The magnetization curve of a spin-½ Heisenberg strip with three sites, two triangles and two squares per cell

Each cell n ∈ ℤ has spins aₙ, bₙ and cₙ of length ½ (ħ = 1), and

H = H₀ − h Sᶻ_total, with H₀ = Σₙ [aₙ·bₙ + aₙ·cₙ + cₙ·bₙ₊₁ + aₙ·aₙ₊₁ + bₙ·bₙ₊₁ + bₙ·aₙ₊₁].

Bound M, the ground state's Sᶻ per cell, for h ≥ 0.

Bounds on energies, M and h are rounded outwards (lower ones down, upper ones up). Widths come from the printed bounds.

Let e(h) be the ground-state energy per cell. At h = 2.4, the translates of

K = 0.5 a₁·b₁ + 0.5 a₂·b₂ + a₁·c₁ + c₁·b₂ + a₁·a₂ + b₁·b₂ + b₁·a₂ − 1.35 aᶻ₁ − 1.05 aᶻ₂ − 1.05 bᶻ₁ − 1.35 bᶻ₂ − 2.4 cᶻ₁

add up to H. The lowest sectors of K begin at −1.413 for total Sᶻ = −½ (10 states), −2.8722 for ½ (10), −2.8717 for 3/2 (5) and −2.1 for 5/2 (1). So e(2.4) ≥ −2.873.

Below, L ≤ e comes in the same way from clusters of up to ten spins, with the best added operator that cancels between translates. These are separate certificates, which are not printed, and L(2.4) = −2.685 improves on the bound from K. A matrix-product state with ⟨H₀⟩ ≤ ε and magnetization m (both rounded safely) gives e ≤ U = ε − hm, rounded up. Reversing all spins shows that M ≥ 0 for h > 0. A ground state at h is a trial state at h′, so (h′ − h)M ≤ U(h) − L(h′), and the best h′ on each side gives the last column. A cluster certificate proves M = 1.5 for h > 3.786.

h | ε | m | U | L | proved M
0 | −1.6526 | 0 | −1.6526 | −1.69 | within ±0.13
0.3 | −1.642 | 0.0714 | −1.6634 | −1.702 | 0 to 0.20
0.6 | −1.6119 | 0.1377 | −1.6945 | −1.73 | 0.007 to 0.29
0.9 | −1.5265 | 0.2487 | −1.7503 | −1.779 | 0.08 to 0.46
1.2 | −1.3492 | 0.4174 | −1.85 | −1.887 | 0.23 to 0.63
1.5 | −1.1752 | 0.5477 | −1.9967 | −2.039 | 0.36 to 0.75
1.8 | −0.9828 | 0.6649 | −2.1796 | −2.229 | 0.48 to 0.85
2.1 | −0.7851 | 0.7663 | −2.3943 | −2.446 | 0.59 to 0.93
2.4 | −0.5663 | 0.8636 | −2.6389 | −2.685 | 0.68 to 1.02
2.7 | −0.2932 | 0.9706 | −2.9138 | −2.951 | 0.77 to 1.13
3 | 0.0116 | 1.0776 | −3.2212 | −3.25 | 0.90 to 1.23
3.3 | 0.2909 | 1.1666 | −3.5588 | −3.592 | 1.02 to 1.32
3.6 | 0.6865 | 1.2812 | −3.9258 | −3.954 | 1.12 to 1.42
3.9 | 1.5 | 1.5 | −4.35 | −4.35 | 1.5

The trial magnetization rises at every step of this grid until it saturates.

At h = 1.8, the rows 1.2 and 2.4 give (−1.887 + 2.1796)/0.6 ≤ M ≤ (−2.1796 + 2.685)/0.6. That interval depends on the cluster (a run of sites in the order a₁, b₁, c₁, a₂, …) as follows. The row a₁…b₂ beats the −2.873 of K on the same cluster, because K has only simple weights and no other added operator.

best of up to three clusters of each length, by the sum of both L | L(1.2) | L(2.4) | M(1.8) | width, as a part of saturation | time
a₁…b₂ | −2.289 | −2.872 | 0 to 1.16 | 77% | 0.07 s
a₁…c₂ | −2.228 | −2.866 | 0 to 1.15 | 77% | 0.1 s
a₁…a₃ | −2.044 | −2.79 | 0.22 to 1.02 | 53% | 0.3 s
a₁…b₃ | −1.924 | −2.724 | 0.42 to 0.91 | 33% | 0.5 s
a₁…c₃ | −1.903 | −2.718 | 0.46 to 0.90 | 29% | 2 s
first table (up to 10 spins) | −1.887 | −2.685 | 0.48 to 0.85 | 25% | 12 s

The rounded table can't prove an exactly flat plateau, but it limits how wide one can be. A state of magnetization M has ⟨H₀⟩ ≥ L + hM for every row of the first table. To be a ground state it must lie at or below every trial energy, which is possible only between the fields listed here for chosen values of M.

M | ⟨H₀⟩ ≥ | lowest h | highest h
0 | −1.69 | 0 | (−1.6119 + 1.69)/0.1377 ≤ 0.57
1/2 | −1.287 | (−1.287 + 1.5265)/(0.5 − 0.2487) ≥ 0.95 | (−0.9828 + 1.287)/(0.6649 − 0.5) ≤ 1.85
1 | −0.25 | (−0.25 + 0.5663)/(1 − 0.8636) ≥ 2.31 | (0.2909 + 0.25)/(1.1666 − 1) ≤ 3.25